Bottom of the lowest band, from local energies, in a rectangular lattice with plane group pg

A particle in the infinite continuum has H = −∇² + V, where

V = 0.3 C₁ + 0.3 C₂ + 0.4 C₃
C₁ = cos x
C₂ = sin x sin y
C₃ = sin 2x cos y

The coordinates are the phases bᵢ·r of the cell's reciprocal basis, so ∇² = ∂x² + 2∂y², with energies in units of ħ²b₁²/2m. Reciprocal vectors G = (h, j) have integer entries, and |G|² = h² + 2j². Bound the least energy E₀, which is measured from V's mean.

Bounds and percentage ranges are rounded outwards (lower limits down, upper ones up). Percentages come from the printed numbers.

Term by term V ≥ −(0.3×1 + 0.3×1 + 0.4×1) = −1, and subdividing the cell proves V ≥ v = −0.669. To improve on E₀ ≥ −0.669, write H = (∇ + ∇S)†·(∇ + ∇S) + ε, with S real and periodic. Here ε = V + ∇²S − |∇S|² is the local energy of exp(−S). The first term is nonnegative and annihilates exp(−S), so min ε ≤ E₀ ≤ max ε (Barta).

Build S from C₁, C₂ and C₃. Each symmetrized wave C below has −∇²C = tC, so its coefficient in ∇Cᵢ·∇Cⱼ is that in CᵢCⱼ times (tᵢ + tⱼ − t)/2.

wave | t | size at most
C₁ | 1 | 1
C₂ | 3 | 1
C₃ | 6 | 1
C₄ = sin x cos y | 3 | 1
C₅ = cos 2x | 4 | 1
C₆ = sin 2x sin y | 6 | 1
C₇ = cos 2y | 8 | 1
C₈ = cos x sin 2y | 9 | 1
C₉ = sin 3x cos y | 11 | 1
C₁₀ = cos 2x cos 2y | 12 | 1
C₁₁ = cos 4x | 16 | 1
C₁₂ = cos 3x sin 2y | 17 | 1
C₁₃ = cos 4x cos 2y | 24 | 1

C₁² = 1/2 + (1/2) C₅, so |∇C₁|² = 1/2 − (1/2) C₅
C₁C₂ = (1/2) C₆, so ∇C₁·∇C₂ = −(1/2) C₆
C₁C₃ = (1/2) C₄ + (1/2) C₉, so ∇C₁·∇C₃ = C₄ − C₉
C₂² = 1/4 − (1/4) C₅ − (1/4) C₇ + (1/4) C₁₀, so |∇C₂|² = 3/4 − (1/4) C₅ + (1/4) C₇ − (3/4) C₁₀
C₂C₃ = (1/4) C₈ − (1/4) C₁₂, so ∇C₂·∇C₃ = C₁₂
C₃² = 1/4 + (1/4) C₇ − (1/4) C₁₁ − (1/4) C₁₃, so |∇C₃|² = 3/2 + (1/2) C₇ + (1/2) C₁₁ + (3/2) C₁₃

For S = s₁C₁ + s₂C₂ + s₃C₃, ε has mean −0.5 s₁² − 0.75 s₂² − 1.5 s₃², and its terms include C₁ times 0.3 − s₁, C₂ times 0.3 − 3 s₂ and C₃ times 0.4 − 6 s₃.

The coefficients 0.3, 0.1 and 1/15 would make ∇²S cancel V. Tuned for a term-by-term estimate, S = 0.3 C₁ + 0.1 C₂ + 0.067 C₃ gives
ε = −0.0592335 − 0.002 C₃ − 0.0402 C₄ + 0.0475 C₅ + 0.03 C₆ − 0.0047445 C₇ + 0.0402 C₉ + 0.0075 C₁₀ − 0.0022445 C₁₁ − 0.0134 C₁₂ − 0.0067335 C₁₃.
The waves add up to at most 0.19453 in size, so E₀ ≥ −0.2538.

Tuned for the true minimum, S = 0.19 C₁ + 0.086 C₂ + 0.066 C₃ gives
ε = −0.030131 + 0.11 C₁ + 0.042 C₂ + 0.004 C₃ − 0.02508 C₄ + 0.019899 C₅ + 0.01634 C₆ − 0.004027 C₇ + 0.02508 C₉ + 0.005547 C₁₀ − 0.002178 C₁₁ − 0.011352 C₁₂ − 0.006534 C₁₃.
At (π, 0), ε ≈ −0.1274, and subdivision proves −0.1371 ≤ ε ≤ 0.115 everywhere.

Since min ε is concave in S, it can be maximized numerically, and then proved by subdivision. The listed waves join S in order of their terms' sizes in the last ε above. The shortfall is measured from the upper end of −0.05731 ≤ E₀ ≤ −0.05730, which Ritz's method and a Schur complement give in 422 fully symmetric functions (the ground state is positive, so it has that symmetry).

waves in S | rounded coefficients of C₁, C₂, C₃ | E₀ ≥ | relative shortfall | time
C₁, C₂ and C₃ | 0.19, 0.086, 0.066 | −0.1355 | 136% | 35 ms
+ C₄, C₉ | 0.23, 0.092, 0.065 | −0.1013 | 77% | 52 ms
+ C₅, C₆, C₁₂ | 0.29, 0.095, 0.064 | −0.0759 | 32% | 45 ms
+ C₇, C₈, C₁₀, C₁₁, C₁₃ | 0.29, 0.099, 0.065 | −0.0644 | 12% | 0.1 s
+ 13 more from the previous row's ε | 0.29, 0.099, 0.065 | −0.0609 | 6.3% | 0.2 s

Add one wave to C₁, C₂ and C₃ and optimize again, for six of the ten others. C₄ with a rounded coefficient of −0.021 gives E₀ ≥ −0.1017 (removing 43% of the shortfall), C₅ with 0.016 gives −0.1129 (29%), C₉ with 0.0046 gives −0.1061 (38%) and C₁₃ with −0.00079 gives −0.1271 (11%). C₆ and C₁₂ each remove little or nothing.

Second-order perturbation theory gives −0.3²×(1/2)/1 − 0.3²×(1/4)/3 − 0.4²×(1/4)/6 ≈ −0.05917, which is provably too low, by 3.2% to 3.3% of |E₀|.